Shifting the density of four strictly correlated atoms on 7 sites of a kagome lattice

A finite lattice model has four atoms, at most one per site. Along two unit vectors at 60°, the sites are A (1,0), B (2,0), C (3,0), D (2,1), E (0,2), F (1,2), G (2,2):

  A B C
     D
  E F G

The soft-core pair energy 200/(1 + r⁶/64) is rounded to w = 197, 141, 100, 31 at squared distances r² = 1, 3, 4, 7. For 0 ≤ x ≤ 0.7 the mean occupations are ρ = A 0.6, B 0.4, C 1 − x, D 0.6, E 0.2 + x, F 0.9 − x, G 0.3 + x. A plan is a mixture of configurations (lists of occupied sites) with these means, and V(x) is the least mean repulsion of any plan.

The pair energies are
    B   C   D   E   F   G
A 197 100 141 141 100  31
B     197 197 100 141 100
C         197  31 100 141
D             141 197 197
E                 197 100
F                     197

Lower bounds. For a potential u on the sites, let c be the least of repulsion minus summed u over the 35 configurations. Averaging over a plan gives V(x) ≥ c + Σ u_i ρ_i(x), a line of slope u_E + u_G − u_C − u_F. Each u below is optimal at the stated x, and a configuration that attains c is in brackets.
1. At x = 0, u = (0, 194, 97, 263, 0, 194, 97) has c = 766 − 485 = 281 (ABFG) and Σuρ = 536.1 − 194x, so V ≥ 817.1 − 194x.
2. At x = 0.7, u = (26, 110, 0, 207, 95, 207, 82) has c = 766 − 425 = 341 (ABFG) and Σuρ = 413.7 − 30x, so V ≥ 754.7 − 30x.
3. Lines 1 and 2 cross at x ≈ 0.38, where u = (0, 97, 0, 194, 28, 153, 28) has c = 766 − 278 = 488 (ABFG) and Σuρ = 306.9 − 97x, so V ≥ 794.9 − 97x.
4. Lines 1 and 3 cross at x ≈ 0.23, where u = (0, 125, 28, 194, 0, 125, 28) has c = 766 − 278 = 488 (ABFG) and Σuρ = 315.3 − 125x, so V ≥ 803.3 − 125x.

Upper bounds. At both ends, and wherever the highest line changes, a plan attains it:
x = 0: 0.4 ACDF + 0.2 ACFG + 0.2 BCDF + 0.1 BCEF + 0.1 BCEG costs 0.4·835 + 0.2·669 + 0.2·1029 + 0.1·766 + 0.1·669 = 817.1.
Lines 1 and 4, x = 13.8/69 = 0.2: 0.4 ACDF + 0.2 ACFG + 0.2 BDEG + 0.1 BCEF + 0.1 BCEG costs 0.4·835 + 0.2·669 + 0.2·835 + 0.1·766 + 0.1·669 = 778.3.
Lines 4 and 3, x = 8.4/28 = 0.3: 0.3 ACDF + 0.3 BDEG + 0.2 ACFG + 0.1 ACEG + 0.1 BCEF costs 0.3·835 + 0.3·835 + 0.2·669 + 0.1·544 + 0.1·766 = 765.8.
Lines 3 and 2, x = 40.2/67 = 0.6: 0.4 BDEG + 0.3 ACEG + 0.2 ADFG + 0.1 ACEF costs 0.4·835 + 0.3·544 + 0.2·863 + 0.1·669 = 736.7.
x = 0.7: 0.3 ACEG + 0.3 BDEG + 0.2 ADEG + 0.1 ADFG + 0.1 BEFG costs 0.3·544 + 0.3·835 + 0.2·751 + 0.1·863 + 0.1·835 = 733.7.
Mixing neighbouring plans attains it in between, so V is exact throughout. Its greatest sag below its end-to-end chord is 15.56, and relative to that the largest gap was 95% with 2 lines and 13% with 3.

At a kink two potentials are optimal, so their difference stops a combination of counts n from fluctuating:
x | slope | in every optimal plan
0.2 | −194 → −125 | n(AE) = 1
0.3 | −125 → −97 | n(EF) − n(BC) = 0
0.6 | −97 → −30 | 54n(E) + 41n(FG) + 13n(A) − 13n(C) = 95, and also n(EFG) = 2
For any bias b between −194 and −125, V(x) − bx is least at x = 0.2.